The curvature of the energy in N for hard-core bosons on a graph of six sites and six bonds

The bonds ⟨ij⟩ are 1–2, 2–3, 2–4, 3–5, 4–5, 5–6. N bosons, at most one to a site, have H = Σ [V nᵢnⱼ − t(bᵢ†bⱼ + bⱼ†bᵢ)]. With E(N) the lowest eigenvalue, is G = E(N + 1) + E(N − 1) − 2E(N) positive?
  (a) N = 4; t = 1; V = 6
  (b) N = 4; t = 1; V = 1

Bounds are rounded outwards (lower ones down, upper ones up). Percentages come from the rounded numbers as printed.

(a) Take N = 3. No off-diagonal element is positive, so by Perron–Frobenius some ground state is nonnegative and has every symmetry. Up to the site permutations (3 4) and (1 6)(2 5), the amplitudes (with their weights) are ψ₁ on 111000 (4), ψ₂ on 110010 (2), ψ₃ on 110001 (2), ψ₄ on 101100 (2), ψ₅ on 101010 (4), ψ₆ on 101001 (2), ψ₇ on 011100 (2), ψ₈ on 011010 (2). The weight w counts the configurations that share an amplitude. H is symmetric for the squared norm Σ wψ², and ⟨H⟩ = Σ wψ(Hψ)/Σ wψ². On the amplitudes, H acts as
  (Hψ)₁ = 12ψ₁ − ψ₂ − ψ₄
  (Hψ)₂ = −2ψ₁ + 6ψ₂ − ψ₃ − 2ψ₅
  (Hψ)₃ = −ψ₂ + 6ψ₃ − 2ψ₆
  (Hψ)₄ = −2ψ₁ − 2ψ₅ − ψ₇
  (Hψ)₅ = −ψ₂ − ψ₄ + 6ψ₅ − ψ₆ − ψ₈
  (Hψ)₆ = −2ψ₃ − 2ψ₅
  (Hψ)₇ = −ψ₄ + 12ψ₇ − 2ψ₈
  (Hψ)₈ = −2ψ₅ − 2ψ₇ + 12ψ₈
For any positive ψ, the lowest level is a weighted average of the entry-by-entry ratios Hψ/ψ, as the overlap of ψ with that nonnegative ground state shows. So the least ratio is a lower bound (Barta), while ⟨H⟩ is an upper bound. ψ = (2, 5, 11, 21, 9, 35, 2, 2) gives Hψ = (−2, −3, −9, −24, −9, −40, −1, 2), with ratios of about −1, −0.6, −0.82, −1.14, −1, −1.14, −0.5, 1. The least gives E(3) ≥ −8/7 ≥ −1.1429, and ⟨H⟩ = (−16 − 30 − 198 − 1008 − 324 − 2800 − 4 + 8)/(16 + 50 + 242 + 882 + 324 + 2450 + 8 + 8) = −1093/995 ≤ −1.0984.

Take N = 4. The amplitudes (with their weights) are ψ₁ on 111100 (2), ψ₂ on 111010 (4), ψ₃ on 111001 (4), ψ₄ on 110011 (1), ψ₅ on 101110 (2), ψ₆ on 101101 (1), ψ₇ on 011110 (1). Now
  (Hψ)₁ = 18ψ₁ − 2ψ₂
  (Hψ)₂ = −ψ₁ + 18ψ₂ − ψ₃ − ψ₅
  (Hψ)₃ = −ψ₂ + 12ψ₃ − ψ₄ − ψ₆
  (Hψ)₄ = −4ψ₃ + 12ψ₄
  (Hψ)₅ = −2ψ₂ + 12ψ₅ − ψ₆ − ψ₇
  (Hψ)₆ = −4ψ₃ − 2ψ₅
  (Hψ)₇ = −2ψ₅ + 24ψ₇
ψ = (1, 1, 3, 1, 3, 34, 1) gives Hψ = (16, 11, 0, 0, −1, −18, 18), with ratios of about 16, 11, 0, 0, −0.33, −0.53, 18. The least gives E(4) ≥ −9/17 ≥ −0.5295, and ⟨H⟩ = (32 + 44 − 6 − 612 + 18)/(2 + 4 + 36 + 1 + 18 + 1156 + 1) = −262/609 ≤ −0.4302.

Take N = 5. The amplitudes (with their weights) are ψ₁ on 111110 (2), ψ₂ on 111101 (2), ψ₃ on 111011 (2). Now
  (Hψ)₁ = 30ψ₁ − ψ₂
  (Hψ)₂ = −ψ₁ + 18ψ₂ − 2ψ₃
  (Hψ)₃ = −2ψ₂ + 24ψ₃
ψ = (3, 36, 11) gives Hψ = (54, 623, 192), with ratios of about 18, 17.31, 17.45. The least gives E(5) ≥ 623/36 ≥ 17.3055, and ⟨H⟩ = (324 + 44856 + 4224)/(18 + 2592 + 242) = 537/31 ≤ 17.3226.

Hence G ≥ 17.3055 − 1.1429 − 2·(−0.4302) = 17.023 and G ≤ 17.3226 − 1.0984 − 2·(−0.5295) = 17.2832, a range of 1.5% of the uncertified numerical value 17.212. So G > 0, and at any chemical potential μ strictly between 0.7127 and 17.7357, E − μN is lower at N = 4 than at 3 or 5.

(b) Take N = 3. Up to the site permutations (3 4) and (1 6)(2 5), the amplitudes (with their weights) are ψ₁ on 111000 (4), ψ₂ on 110010 (2), ψ₃ on 110001 (2), ψ₄ on 101100 (2), ψ₅ on 101010 (4), ψ₆ on 101001 (2), ψ₇ on 011100 (2), ψ₈ on 011010 (2). Now
  (Hψ)₁ = 2ψ₁ − ψ₂ − ψ₄
  (Hψ)₂ = −2ψ₁ + ψ₂ − ψ₃ − 2ψ₅
  (Hψ)₃ = −ψ₂ + ψ₃ − 2ψ₆
  (Hψ)₄ = −2ψ₁ − 2ψ₅ − ψ₇
  (Hψ)₅ = −ψ₂ − ψ₄ + ψ₅ − ψ₆ − ψ₈
  (Hψ)₆ = −2ψ₃ − 2ψ₅
  (Hψ)₇ = −ψ₄ + 2ψ₇ − 2ψ₈
  (Hψ)₈ = −2ψ₅ − 2ψ₇ + 2ψ₈
ψ = (13, 29, 27, 35, 31, 39, 15, 19) gives Hψ = (−38, −86, −80, −103, −91, −116, −43, −54), with ratios of about −2.92, −2.97, −2.96, −2.94, −2.94, −2.97, −2.87, −2.84. The least gives E(3) ≥ −116/39 ≥ −2.9744, and ⟨H⟩ = (−1976 − 4988 − 4320 − 7210 − 11284 − 9048 − 1290 − 2052)/(676 + 1682 + 1458 + 2450 + 3844 + 3042 + 450 + 722) ≤ −2.9438.

Take N = 4. The amplitudes (with their weights) are ψ₁ on 111100 (2), ψ₂ on 111010 (4), ψ₃ on 111001 (4), ψ₄ on 110011 (1), ψ₅ on 101110 (2), ψ₆ on 101101 (1), ψ₇ on 011110 (1). Now
  (Hψ)₁ = 3ψ₁ − 2ψ₂
  (Hψ)₂ = −ψ₁ + 3ψ₂ − ψ₃ − ψ₅
  (Hψ)₃ = −ψ₂ + 2ψ₃ − ψ₄ − ψ₆
  (Hψ)₄ = −4ψ₃ + 2ψ₄
  (Hψ)₅ = −2ψ₂ + 2ψ₅ − ψ₆ − ψ₇
  (Hψ)₆ = −4ψ₃ − 2ψ₅
  (Hψ)₇ = −2ψ₅ + 4ψ₇
ψ = (2, 5, 12, 12, 11, 32, 4) gives Hψ = (−4, −10, −25, −24, −24, −70, −6), with ratios of about −2, −2, −2.08, −2, −2.18, −2.19, −1.5. The least gives E(4) ≥ −35/16 = −2.1875, and ⟨H⟩ = (−16 − 200 − 1200 − 288 − 528 − 2240 − 24)/(8 + 100 + 576 + 144 + 242 + 1024 + 16) = −2248/1055 ≤ −2.1308.

Take N = 5. The amplitudes (with their weights) are ψ₁ on 111110 (2), ψ₂ on 111101 (2), ψ₃ on 111011 (2). Now
  (Hψ)₁ = 5ψ₁ − ψ₂
  (Hψ)₂ = −ψ₁ + 3ψ₂ − 2ψ₃
  (Hψ)₃ = −2ψ₂ + 4ψ₃
ψ = (7, 26, 19) gives Hψ = (9, 33, 24), with ratios of about 1.29, 1.27, 1.26. The least gives E(5) ≥ 24/19 ≥ 1.2631, and ⟨H⟩ = (126 + 1716 + 912)/(98 + 1352 + 722) = 459/362 ≤ 1.2680.

Hence G ≥ 1.2631 − 2.9744 − 2·(−2.1308) = 2.5503 and G ≤ 1.268 − 2.9438 − 2·(−2.1875) = 2.6992, a range of 5.8% of the numerical value 2.589. So G > 0, and at any chemical potential μ strictly between 0.8436 and 3.3939, E − μN is lower at N = 4 than at 3 or 5.